Free energy of the four-colouring problem on the square lattice with two types of bond

The infinite square lattice has a site at each integer (x,y). Sites that differ by (1,0) share a bond of type 1, and those that differ by (0,1) share a bond of type 2. Each site has one of the colours a, b, c, d, and δᵢⱼ is 1 for equal colours and 0 otherwise. The Boltzmann weight has a factor (1 − δᵢⱼ) for each bond of type 1 and (1/5)^δᵢⱼ for each bond of type 2. Bound κ = lim Z^(1/N), where Z sums these weights on a rectangle of N sites with free boundaries. The free energy per site is −kT ln κ.

Bounds are rounded outwards (lower ones down, upper ones up), and the gaps between them come from the printed numbers.

Let λₙ and μₙ be the growth factors of Z per row on an open strip and on a cylinder, with rows of n sites along y. Building Z column by column instead uses a matrix S that is symmetric, because the weights are mirror symmetric. Rayleigh's principle for S, with half of a strip as trial vector, gives κ^(n−m) ≥ λₙ/λₘ for odd m < n, and tr Sⁿ gives κⁿ ≤ μₙ for even n (Calkin–Wilf).

Each growth factor is the top eigenvalue of a transfer matrix T. Rows equivalent under spatial symmetry or any permutation of the states form one class. Entry (i, j) sums the weights of all rows of class j that can follow one of class i. Rows that are forbidden, or that nothing can follow, are left out.

Strip of 1, on a alone: λ₁ = 3.
Strip of 2, on aa, ab: 5T = [3 30; 2 35], so λ₂ = (19 + 2√79)/5 ≈ 7.3553.
Cylinder of 2, joined both ways round, on aa, ab: 25T = [3 150; 2 175], so μ₂ = (89 + 4√481)/25 ≈ 7.0691.
Strip of 3, on aaa, aab, aba, abc: 25T = [3 60 150 150; 2 55 100 250; 2 40 175 250; 1 50 125 275] maps (17, 19, 22, 21) to (7641, 8529, 9894, 9492), so 8529/19 ≤ 25λ₃ ≤ 9492/21. Numerically, λ₃ ≈ 18.039.
Cylinder of 3, on aaa, aab, abc: 125T = [3 450 750; 2 375 1250; 1 375 1375] maps (19, 26, 28) to (32757, 44788, 48269), so 44788/26 ≤ 125μ₃ ≤ 32757/19. Numerically, μ₃ ≈ 13.789.
Cylinder of 4, on aaaa, aaab, aabb, aabc, abab, abac, abcd: 625T = [3 600 300 3000 3750 7500 0; 2 475 200 3500 2500 8750 3750; 2 400 225 4000 1250 7500 5000; 1 350 200 4125 1875 8750 5000; 2 400 100 3000 4375 12500 5000; 1 350 150 3500 3125 11875 5000; 0 300 200 4000 2500 10000 5625] maps (28, 35, 33, 37, 47, 44, 41) to (648234, 809031, 763231, 849628, 1088981, 1021103, 953225), so 849628/37 ≤ 625μ₄ ≤ 953225/41. Numerically, μ₄ ≈ 37.081.

Each eigenvalue lies between a Rayleigh quotient and the largest ratio (Tv)ᵢ/vᵢ of a positive vector (Collatz–Wielandt), and what follows uses those enclosures unrounded, or the exact values. The table takes the best m, and gives the least gap so far in ln κ over the estimated entropy, Δ ≈ 0.98 per site. The time at n = 5 includes finding μ₅.
n | m | κ ≥ | κ ≤ | gap/Δ | time
2 | 1 | 2.4517 | 2.6588 | 8.3% | <0.01 s
3 | 1 | 2.4521 | – | 8.3% | <0.01 s
4 | 3 | 2.4526 | 2.4677 | 0.63% | <0.01 s
5 | 3 | 2.4526 | – | 0.63% | 0.01 s
6 | 5 | 2.4526 | 2.4545 | 0.079% | 0.05 s
7 | 5 | 2.4526 | – | 0.079% | 0.05 s
8 | 7 | 2.45263 | 2.45290 | 0.011% | 1 s
9 | 7 | 2.45263 | – | 0.011% | 1 s

Parity matters here: μ₃^(1/3) = 2.398 is below κ. Strips and cylinders with rows along x give 2.4526 ≤ κ ≤ 2.4573 up to n = 6.

Altogether 2.45263 ≤ κ ≤ 2.45290, so 0.89716 ≤ ln κ ≤ 0.89728. With all weights raised to the powers 1 ∓ 0.05, μ₈ gives κ ≤ 2.46306 and κ ≤ 2.44358. As ln κ is convex in that power, chords to κ ≥ 2.45263 bound its slope, the mean log weight per site: −0.085 ≤ ⟨ln w⟩ ≤ −0.073. So the entropy has 0.970 ≤ ln κ − ⟨ln w⟩ ≤ 0.983.